Casimir bounds for Fe₁₂ as a ring of 3 linked cubanes

All 12 sites are Fe³⁺ (s = 5/2). H = Σ J Sᵢ·Sⱼ over 21 bonds (model values, cm⁻¹):
J = 20 on the path 1–2–…–12, 1–3, 1–4, 1–12, 2–4, 5–7, 5–8, 6–8, 9–11, 9–12, 10–12
Bound E₀, the lowest of its 2.2×10⁹ energies, by splitting H into solvable pieces.

Bounds are rounded outwards (lower ones down, upper ones up). Gaps, the slack and its shares come from the printed numbers.

If H is a sum of pieces, E₀ is at least the sum of their lowest eigenvalues. S(A) sums the spins on the sites A, so S(A)² = Σ s(s+1) + 2Σ Sᵢ·Sⱼ. Two such spins of sizes a and b, coupled to c (written a ⊗ b → c), have S(A)·S(B) = [c(c+1) − a(a+1) − b(b+1)]/2. Images are under the 48 symmetries generated by (6 7), (10 11), (2 3), (1 4)(5 12)(6 10)(7 11)(8 9) and (1 5 9)(2 6 10)(3 7 11)(4 8 12).

Minimizing each bond, E₀ ≥ −21×20×(5/2)×(5/2 + 1) = −3675. That would need S₁·S(2,3,4,12) = −4×8.75 = −35, below its minimum −27.5.

A star is a site with some of its neighbours. A linear program shares the couplings among stars:
  10 S₁·S(2,3,4,12) ≥ −10×(5/2)×(10 + 1) = −275 [6 images]
  10 S₂·S(1,3,4) ≥ −10×(5/2)×(15/2 + 1) = −212.5 [6 images]
Pairs in several pieces get their full J: 2×10 = 20 on 1–2, 1–4, 1–12, 2–3 (and pairs equivalent by symmetry). So E₀ ≥ −6×275 − 6×212.5 = −2925. No weights do better: ⟨Sᵢ·Sⱼ⟩ = −7.5 on 1–2, 1–3, 2–4, 3–4, 5–6, 5–7, 6–8, 7–8, 9–10, 9–11, 10–12, 11–12; −6.25 on 1–4, 1–12, 2–3, 4–5, 5–8, 6–7, 8–9, 9–12, 10–11 obeys all such inequalities at this energy. But it makes S(1,2,3,4)² = 35 + 2×(−4×7.5 − 2×6.25) = −50, below its minimum 0.

Adding triangles and tetrahedra:
  10 S(1,2,3,4)² ≥ 0; likewise S(5,6,7,8)² and S(9,10,11,12)²
  20 S₁·S₁₂ ≥ −20×(5/2)×(5/2 + 1) = −175; likewise S₄·S₅ and S₈·S₉
Subtract the squares' s(s+1) terms, 120×8.75 = 1050. So E₀ ≥ −3×175 − 1050 = −1575. Bicliques such as S(1,2)·S(3,4) gain nothing.

S(A)², S(B)² and S(A)·S(B) commute, so mixed pieces are solvable too, bonded or not:
  6.35 S₁·S(2,3,4,12) + 1.325 S(2,3,4,12)² is least at 5/2 ⊗ 5 → 5/2: 6.35×(−15) + 1.325×30 = −55.5 [6 images]
  −0.9 S₁·S(9,10,11,12) + 1.15 S(9,10,11,12)² is least at 5/2 ⊗ 0 → 5/2: −0.9×0 + 1.15×0 = 0 [6 images]
  −1.75 S(1,12)·S(2,3,4) + 2.275 S(1,12)² + 0.2 S(2,3,4)² is least at 2 ⊗ 15/2 → 19/2: −1.75×15 + 2.275×6 + 0.2×63.75 = 0.15 [6 images]
  7.75 S(1,4)·S(2,3) + 3.1 S(1,4)² + 4.65 S(2,3)² is least at 5 ⊗ 5 → 0: 7.75×(−30) + 3.1×30 + 4.65×30 = 0 [3 images]
Pairs in several pieces get their full J: 7.75 + 6.35 + 2.65 + 2×2.3 + 0.4 − 1.75 = 20 on 1–2; 2×6.35 + 6.2 + 2×2.3 − 2×1.75 = 20 on 1–4; 2.65 − 0.9 − 1.75 = 0 on 1–5, 1–10; 2×6.35 + 2×4.55 − 2×0.9 = 20 on 1–12; 9.3 + 2×2.65 + 2×2.3 + 2×0.4 = 20 on 2–3 (and pairs equivalent by symmetry). Subtract the squares' s(s+1) terms, 136.8×8.75 = 1197. So E₀ ≥ −6×55.5 + 6×0.15 − 1197 = −1529.1.

Any state's mean energy bounds E₀ from above. A collinear state with 2, 3, 5, 6, 9, 12 down frustrates 1–4, 2–3, 5–6, 7–8, 9–12, 10–11 and gives −15×125 + 6×125 = −1125. In a coupled state Sᵢ acts as gᵢS(A) (projection theorem), with g = 1 at first. Joining A to B adds the energy K times the product S(A)·S(B), where K = Σ J gᵢgⱼ over the bonds between them:
  Align S(1,5) to 5: g = 1/2.
  Align S(8,12) to 5: g = 1/2.
  S₂ with S₃, 5/2 ⊗ 5/2 → 0: product (0 − 8.75 − 8.75)/2 = −8.75, K = 20, energy −175.
  S(8,12) with S₉, 5 ⊗ 5/2 → 5/2: product (8.75 − 30 − 8.75)/2 = −15, K = 2×20×(1/2) = 20, energy −300; g scales by (30 − 15)/8.75 = 12/7 and −5/7.
  S₆ with S₇, 5/2 ⊗ 5/2 → 0: product (0 − 8.75 − 8.75)/2 = −8.75, K = 20, energy −175.
  S₁₀ with S₁₁, 5/2 ⊗ 5/2 → 0: product (0 − 8.75 − 8.75)/2 = −8.75, K = 20, energy −175.
  S(1,5) with S(8,9,12), 5 ⊗ 5/2 → 5/2: product (8.75 − 30 − 8.75)/2 = −15, K = 2×20×(1/2)×(6/7) = 120/7, energy −1800/7; g scales by (30 − 15)/8.75 = 12/7 and −5/7.
  S(1,5,8,9,12) with S₄, 5/2 ⊗ 5/2 → 0: product (0 − 8.75 − 8.75)/2 = −8.75, K = 2×20×(6/7) = 240/7, energy −300.
So E₀ ≤ −3×175 − 2×300 − 1800/7 = −9675/7, with S = 0.

method | certified E₀ | relative gap to −1403.6
21 bonds | ≥ −3675.0 | 162%
+ 90 stars | ≥ −2925.0 | 108%
+ 15 triangles and tetrahedra | ≥ −1575.0 | 12%
+ 9 bicliques | ≥ −1575.0 | 12%
21 pieces as above | ≥ −1529.1 | 8.9%
best mixed pieces found on pairs, ≤ 6 connected sites, stars or bicliques (0.1 s) | ≥ −1528.9 | 8.9%
SDP, ⟨O†O⟩ ≥ 0 for O linear in the spins (9 moments, <0.1 s) | ≥ −1575.1 | 12%
SDP, O quadratic (176 moments, 0.2 s) | ≥ −1406.0 | 0.17%
collinear | ≤ −1125.0 | 20%
coupled | ≤ −1382.1 | 1.5%
matrix-product state (80 multiplets kept, S = 0, 4 s) | ≤ −1403.6 | 0

Uncertified ⟨Sᵢ·Sⱼ⟩, averaged over images, in the matrix-product state (coupled state in brackets): 0.00 (0.00) on 1–2, −7.32 (−7.14) on 1–4, −7.32 (−7.14) on 1–12, −8.75 (−8.75) on 2–3. The last split's slack, −1403.6 + 1529.1 = 125.5, divides among its pieces by how far their means in that state (from unrounded correlations) exceed their minima:
piece | mean | minimum | share with images
−1.75 S(1,12)·S(2,3,4) + 2.275 S(1,12)² + 0.2 S(2,3,4)² | 10.8 | 0.15 | 51%
−0.9 S₁·S(9,10,11,12) + 1.15 S(9,10,11,12)² | 4.6 | 0 | 22%
7.75 S(1,4)·S(2,3) + 3.1 S(1,4)² + 4.65 S(2,3)² | 8.9 | 0 | 21%
6.35 S₁·S(2,3,4,12) + 1.325 S(2,3,4,12)² | −54.2 | −55.5 | 6%